A sum of squares for two coupled anharmonic coordinates

(a) A particle in two dimensions has H = −∇² + V with V = 2x⁴ − 2x²y + y² (ħ²/2m = 1). E₀ is its lowest energy. Enclose E₀ between a sum of squares and a Gaussian.
(b) As in (a), with V = 4x⁴ − 2x²y + y².
(c) As in (a), with V = 9x⁴ − 2x²y + y².

Bounds are rounded outwards (lower ones down, upper ones up). Gaps and percentages come from the rounded numbers as printed.

(a) For any real vector field W, H = ΣAᵢ†Aᵢ + U with Aᵢ = ∂ᵢ + Wᵢ and U = V + div W − |W|². So E₀ ≥ min U.

W = (2x/3, 2y/3) has div W = 4/3 and |W|² = 4x²/9 + 4y²/9, so
  U = 2x⁴ − 2x²y − 4x²/9 + 5y²/9 + 4/3
    = 2(x² − y/2 − 1/9)² + (1/18)(y − 2)² + 88/81
and E₀ ≥ 88/81 > 1.08.

W = (x, 2y/3 − 1/3) has div W = 5/3 and |W|² = x² + 4y²/9 − 4y/9 + 1/9, so
  U = 2x⁴ − 2x²y − x² + 5y²/9 + 4y/9 + 14/9
    = 2(x² − y/2 − 1/4)² + (1/18)(y − 1/2)² + 17/12
and E₀ ≥ 17/12 > 1.41.

Upper bound. Let ψ² be Gaussian with variances (α, β) and mean (0, y₀), so that its kinetic energy is 1/(4α) + 1/(4β). Here ⟨V⟩ = 6α² − 2y₀α + y₀² + β. With α = 1/4, β = 1/2 and y₀ = 1/4, E₀ ≤ (1 + 1/2) + (3/8 − 1/8 + 9/16) = 37/16 < 2.32.

So 1.41 ≤ E₀ ≤ 2.32, a gap of 41% of the zero-point energy. Numerically (uncertified) E₀ ≈ 2.211. On the same scale the lower bounds 1.08 and 1.41 miss it by 51% and 36%, and the upper by 4.9%.

(b) W = (3x/4, 3y/4) has div W = 3/2 and |W|² = 9x²/16 + 9y²/16, so
  U = 4x⁴ − 2x²y − 9x²/16 + 7y²/16 + 3/2
    = 4(x² − y/4 − 9/128)² + (3/16)(y − 3/8)² + 5955/4096
and E₀ ≥ 5955/4096 > 1.45.

W = (4x/3, 2y/3) has div W = 2 and |W|² = 16x²/9 + 4y²/9, so
  U = 4x⁴ − 2x²y − 16x²/9 + 5y²/9 + 2
    = 4(x² − y/4 − 2/9)² + (11/36)(y − 8/11)² + 1462/891
and E₀ ≥ 1462/891 > 1.64.

W = (3x/2, 5y/6 − 1/3) has div W = 7/3 and |W|² = 9x²/4 + 25y²/36 − 5y/9 + 1/9, so
  U = 4x⁴ − 2x²y − 9x²/4 + 11y²/36 + 5y/9 + 20/9
    = 4(x² − y/4 − 9/32)² + (1/18)(y − 1/16)² + 2927/1536
and E₀ ≥ 2927/1536 > 1.90.

Upper bound. Here ⟨V⟩ = 12α² − 2y₀α + y₀² + β. With α = 1/4, β = 1/2 and y₀ = 1/4, E₀ ≤ (1 + 1/2) + (3/4 − 1/8 + 9/16) = 43/16 < 2.69.

So 1.90 ≤ E₀ ≤ 2.69, a gap of 30% of the zero-point energy. Numerically (uncertified) E₀ ≈ 2.613. On the same scale the lower bounds 1.45, 1.64 and 1.90 miss it by 45%, 37% and 27%, and the upper by 2.9%.

(c) W = (5x/6, 5y/6) has div W = 5/3 and |W|² = 25x²/36 + 25y²/36, so
  U = 9x⁴ − 2x²y − 25x²/36 + 11y²/36 + 5/3
    = 9(x² − y/9 − 7/162)² + x²/12 + (7/36)(y − 2/9)² + 4783/2916
and E₀ ≥ 4783/2916 > 1.640.

W = (2x, 2y/3) has div W = 8/3 and |W|² = 4x² + 4y²/9, so
  U = 9x⁴ − 2x²y − 4x² + 5y²/9 + 8/3
    = 9(x² − y/9 − 2/9)² + (4/9)(y − 1/2)² + 19/9
and E₀ ≥ 19/9 > 2.111.

W = (2x, 7y/8 − 1/4) has div W = 23/8 and |W|² = 4x² + 49y²/64 − 7y/16 + 1/16, so
  U = 9x⁴ − 2x²y − 4x² + 15y²/64 + 7y/16 + 45/16
    = 9(x² − y/9 − 2/9)² + (71/576)(y − 2/71)² + 1345/568
and E₀ ≥ 1345/568 > 2.367.

Upper bound. Here ⟨V⟩ = 27α² − 2y₀α + y₀² + β. With α = 1/6, β = 1/2 and y₀ = 1/6, E₀ ≤ (3/2 + 1/2) + (3/4 − 1/18 + 19/36) = 29/9 < 3.223.

So 2.367 ≤ E₀ ≤ 3.223, a gap of 27% of the zero-point energy. Numerically (uncertified) E₀ ≈ 3.1679. On the same scale the lower bounds 1.640, 2.111 and 2.367 miss it by 48%, 33% and 25%, and the upper by 1.7%.